Testing eight moments of three qubits

X, Y, Z are Pauli matrices. Does any state have these means?
  (a) ⟨X₁⟩ = −0.3, ⟨X₃⟩ = −0.1, ⟨Z₁⟩ = 0.4, ⟨X₁X₃⟩ = −0.1, ⟨X₁Z₂⟩ = 0.7, ⟨Z₂X₃⟩ = 0.1, ⟨X₁Z₂X₃⟩ = 0.1, ⟨Z₁Z₂X₃⟩ = 0.5
  (b) ⟨X₁⟩ = 0.9, ⟨X₃⟩ = −0.7, ⟨Z₁⟩ = 0.4, ⟨X₁X₃⟩ = −0.5, ⟨X₁Z₂⟩ = −0.7, ⟨Z₂X₃⟩ = 0.5, ⟨X₁Z₂X₃⟩ = 0.3, ⟨Z₁Z₂X₃⟩ = 0.1
  (c) ⟨X₁⟩ = 0.1, ⟨X₃⟩ = −0.5, ⟨Z₁⟩ = −0.4, ⟨X₁X₃⟩ = 0.3, ⟨X₁Z₂⟩ = 0.1, ⟨Z₂X₃⟩ = −0.5, ⟨X₁Z₂X₃⟩ = −0.1, ⟨Z₁Z₂X₃⟩ = 0.7
  (d) ⟨X₁⟩ = 0.1, ⟨X₃⟩ = −0.7, ⟨Z₁⟩ = 0.3, ⟨X₁X₃⟩ = 0.6, ⟨X₁Z₂⟩ = −0.1, ⟨Z₂X₃⟩ = −0.7, ⟨X₁Z₂X₃⟩ = 0.1, ⟨Z₁Z₂X₃⟩ = −0.1

(a) For A = x₁·Z₁ + x₂·iY₁Z₂ + x₃·X₁X₃ + x₄·Z₁X₃ + x₅·iY₁X₃ with real x, every state has ⟨A†A⟩ = xᵀMx ≥ 0. Here Mᵢⱼ is the real part of ⟨Oᵢ†Oⱼ⟩, for the operators O in A:
  M₁₁ = 1; M₁₂ = ⟨X₁Z₂⟩; M₁₃ = 0; M₁₄ = ⟨X₃⟩; M₁₅ = ⟨X₁X₃⟩
  M₂₂ = 1; M₂₃ = −⟨Z₁Z₂X₃⟩; M₂₄ = ⟨X₁Z₂X₃⟩; M₂₅ = ⟨Z₂X₃⟩
  M₃₃ = 1; M₃₄ = 0; M₃₅ = −⟨Z₁⟩
  M₄₄ = 1; M₄₅ = ⟨X₁⟩
  M₅₅ = 1
With the given numbers, M = [[1, 0.7, 0, −0.1, −0.1], [0.7, 1, −0.5, 0.1, 0.1], [0, −0.5, 1, 0, −0.4], [−0.1, 0.1, 0, 1, −0.3], [−0.1, 0.1, −0.4, −0.3, 1]]. No principal 2 × 2 minor is negative. Completing squares,
  10xᵀMx = (1/10)(−5x₂ + 10x₃ − 4x₅)² + (1/10)(10x₁ + 7x₂ − x₄ − x₅)² + (1/260)(26x₂ + 17x₄ − 3x₅)² + (1/23764)(457x₄ − 151x₅)² + (16694/2285)x₅².

No square has a negative coefficient, which proves nothing by itself. But the means are those of 2|↑↑↓⟩ − |↑↓↑⟩ + 3|↑↓↓⟩ + |↓↑↓⟩ − |↓↓↑⟩ − 2|↓↓↓⟩ (with Z = 1 on ↑), of squared norm 20.

(b) With the given numbers, M = [[1, −0.7, 0, −0.7, −0.5], [−0.7, 1, −0.1, 0.3, 0.5], [0, −0.1, 1, 0, −0.4], [−0.7, 0.3, 0, 1, 0.9], [−0.5, 0.5, −0.4, 0.9, 1]]. Completing squares,
  10xᵀMx = (1/10)(−x₂ + 10x₃ − 4x₅)² + (1/10)(10x₁ − 7x₂ − 7x₄ − 5x₅)² + (1/500)(50x₂ − 19x₄ + 11x₅)² + (11/99500)(199x₄ + 269x₅)² − (466/199)x₅².

The squared forms are independent, so a negative coefficient makes xᵀMx negative for some x, and no state has these means. For example, A = Z₁ + iY₁Z₂ − X₁X₃ + 2Z₁X₃ − 2iY₁X₃ demands 11 + 2⟨X₁Z₂⟩ + 4⟨X₃⟩ − 4⟨X₁X₃⟩ + 2⟨Z₁Z₂X₃⟩ + 4⟨X₁Z₂X₃⟩ − 4⟨Z₂X₃⟩ − 4⟨Z₁⟩ − 8⟨X₁⟩ ≥ 0, but 11 + 2·(−0.7) + 4·(−0.7) − 4·(−0.5) + 2·0.1 + 4·0.3 − 4·0.5 − 4·0.4 − 8·0.9 = −0.6.

(c) With the given numbers, M = [[1, 0.1, 0, −0.5, 0.3], [0.1, 1, −0.7, −0.1, −0.5], [0, −0.7, 1, 0, 0.4], [−0.5, −0.1, 0, 1, 0.1], [0.3, −0.5, 0.4, 0.1, 1]]. Completing squares,
  10xᵀMx = (1/10)(−7x₂ + 10x₃ + 4x₅)² + (1/10)(10x₁ + x₂ − 5x₄ + 3x₅)² + (5/6)(−x₂ + x₄ + 3x₅)² + (1/60)(x₂ + 20x₄)² + (83/20)x₂².

The means pass, and are those of |↑↑↑⟩ + |↑↑↓⟩ + 2|↑↓↑⟩ − 2|↓↑↑⟩ + 3|↓↑↓⟩ + |↓↓↓⟩, of squared norm 20.

(d) With the given numbers, M = [[1, −0.1, 0, −0.7, 0.6], [−0.1, 1, 0.1, 0.1, −0.7], [0, 0.1, 1, 0, −0.3], [−0.7, 0.1, 0, 1, 0.1], [0.6, −0.7, −0.3, 0.1, 1]]. Completing squares,
  10xᵀMx = (1/10)(x₂ + 10x₃ − 3x₅)² + (1/10)(10x₁ − x₂ − 7x₄ + 6x₅)² + (1/510)(3x₂ + 51x₄ + 52x₅)² + (1/51510)(−3267x₂ + 101x₅)² − (19940/101)x₂².

No state has these means: A = Z₁ − iY₁Z₂ + Z₁X₃ − iY₁X₃ demands 4 − 2⟨X₁Z₂⟩ + 2⟨X₃⟩ − 2⟨X₁X₃⟩ − 2⟨X₁Z₂X₃⟩ + 2⟨Z₂X₃⟩ − 2⟨X₁⟩ ≥ 0, but 4 − 2·(−0.1) + 2·(−0.7) − 2·0.6 − 2·0.1 + 2·(−0.7) − 2·0.1 = −0.2.